Completing the square for LiH₄⁶⁺ as a trigonal bipyramid

Nuclei 1–3 (charge 1) are at height z = 0, 0.9 from the z axis, at azimuths 0°, 120° and 240°; nucleus 4 (charge 1) is at (0,0,0.9); nucleus 5 (charge 3) is at (0,0,−0.9). They are held fixed. An electron in ℝ³, at distances r₁, …, r₅ from them, has H = −½Δ − 1/r₁ − 1/r₂ − 1/r₃ − 1/r₄ − 3/r₅ in atomic units. We bound its ground energy E from below by an inequality that holds point by point.

Bounds are rounded outwards (lower ones down, upper ones up), and the proved floor on W also leaves a small margin. Gaps, and the percentages of them closed, come from the printed numbers.

For any real vector field F, ‖∇ψ + Fψ‖² ≥ 0 shows that E is at least the infimum of W = V + ½div F − ½|F|², V being H's potential. With unit vectors uᵢ pointing away from the nuclei, div uᵢ = 2/rᵢ. So F = u₁ + u₂ + u₃ + u₄ + 3u₅ cancels V exactly, but reaches |F| = 7 far away and proves only E ≥ −24.5.

The point group C₃v makes the sites within {1–3} equivalent. The distances are
site | to 1 | to 2 | to 3 | to 4 | to 5
1 | 0 | 1.56 | 1.56 | 1.27 | 1.27
4 | 1.27 | 1.27 | 1.27 | 0 | 1.8
5 | 1.27 | 1.27 | 1.27 | 1.8 | 0

Keep those cusps but let F = Σ fᵢuᵢ weaken with tᵢ = rᵢ/(rᵢ + 1.2). Then V + ½div F = Σ [(fᵢ − Zᵢ)/rᵢ + ½uᵢ·∇fᵢ], Zᵢ being the charges. Tuning the coefficients, and then searching among round ones nearby, gives
f₁ = 1 − 3.1t₁ − 3.2t₁² + 1.8t₁(t₂+t₃) + 1.1t₁t₄ − 1.5t₁t₅,
f₄ = 1 − 0.7t₄ − 0.6t₄² + 0.1t₄(t₁+t₂+t₃) + 4.4t₄t₅,
f₅ = 3 − 0.1t₅ + t₅² + t₅(t₁+t₂+t₃) − 1.3t₅t₄,
and the others by symmetry. Far away every t is 1, so Σ fᵢ = 3×(−2.1) + 4.4 + 5.6 = 3.7 and W = −6.845. At some nearer points, in floating point, with W from the two rounded columns before it:
point | all tᵢ | all fᵢ | V + ½div F | ½F² | W
centroid | 0.43 0.43 0.43 0.43 0.43 | −0.33 −0.33 −0.33 1.45 3.45 | −5.431 | 2.000 | −7.431
midway 1–4 | 0.35 0.51 0.51 0.35 0.54 | 0.03 −0.87 −0.87 1.56 3.74 | −4.449 | 2.260 | −6.709
midway 1–5 | 0.35 0.51 0.51 0.54 0.35 | 0.21 −0.61 −0.61 1.35 3.32 | −4.489 | 2.470 | −6.959
midway 1–2 | 0.39 0.39 0.53 0.46 0.46 | −0.13 −0.13 −0.88 1.53 3.49 | −5.055 | 2.467 | −7.522
1.2 beyond 1, seen from the centroid | 0.50 0.69 0.69 0.66 0.66 | −0.24 −1.36 −1.36 2.30 4.04 | −1.917 | 4.659 | −6.576
At a nucleus W stays finite, but can depend on the direction of approach: −6.43 ± 1.19 at 1, −5.51 ± 2.03 at 4 and −7.69 ± 0.002 at 5. The lowest value that a search finds is −7.709, at the distances 1.4, 1.4, 1.4, 1.9, 0.12 from the nuclei. Points prove nothing between them, so interval arithmetic covers space, up to symmetry, with about 60000 boxes, and proves W ≥ −7.72 in all of them and beyond. Hence E ≥ −7.72.

W is concave in the coefficients, so tuning them is a convex problem. The proved floors below come from unrounded coefficients, tuned with a penalty on their size and a margin far away to spare boxes; the last column is the optimum without those, on sample points and uncertified. If ten million boxes give no proof, the penalty is raised, and the table counts only the last try. Gaps are measured from the top of −7.499 ≤ E ≤ −7.467, which 16 Sturmian shells give in 1.8 s.
terms in fᵢ | coefficients | E ≥ | gap/(−E) | boxes | time | optimum
tᵢ | 3 | −10.3 | 38% | 2000 | 0.2 s | −10.2
up to tᵢ² | 6 | −9.12 | 22% | 200000 | 0.4 s | −9.02
up to tᵢ⁴ | 12 | −7.83 | 4.9% | 1000000 | 1.7 s | −7.81
up to tᵢ², tᵢtⱼ | 13 | −7.66 | 2.6% | 400000 | 1.6 s | −7.64
up to tᵢ³, tᵢtⱼ | 16 | −7.62 | 2.0% | 300000 | 1.8 s | −7.61
up to tᵢ⁴, tᵢtⱼ, tᵢ²tⱼ, tᵢtⱼ² | 33 | −7.498 | 0.42% | 9000000 | 25 s | −7.496

From the optimum −9.02, two more powers of tᵢ close 78% of the gap, and the products tᵢtⱼ instead close 89%. In the second row, 59% of the optimum's Lagrange multipliers sit within 0.06 of {1–3}, where W swings over −7.24 ± 1.78 with the direction. With the products that swing is ± 0.30. Leaving out one product and its symmetric partners lowers the optimum −7.64 to −7.71 for t₄t₅ (1.8 apart), −7.70 for t₁t₄ (1.27 apart) and −7.69 for t₁t₅ (1.27 apart), but widens the fourth row's optimal gap by under a fifth for t₁t₂ (1.56 apart).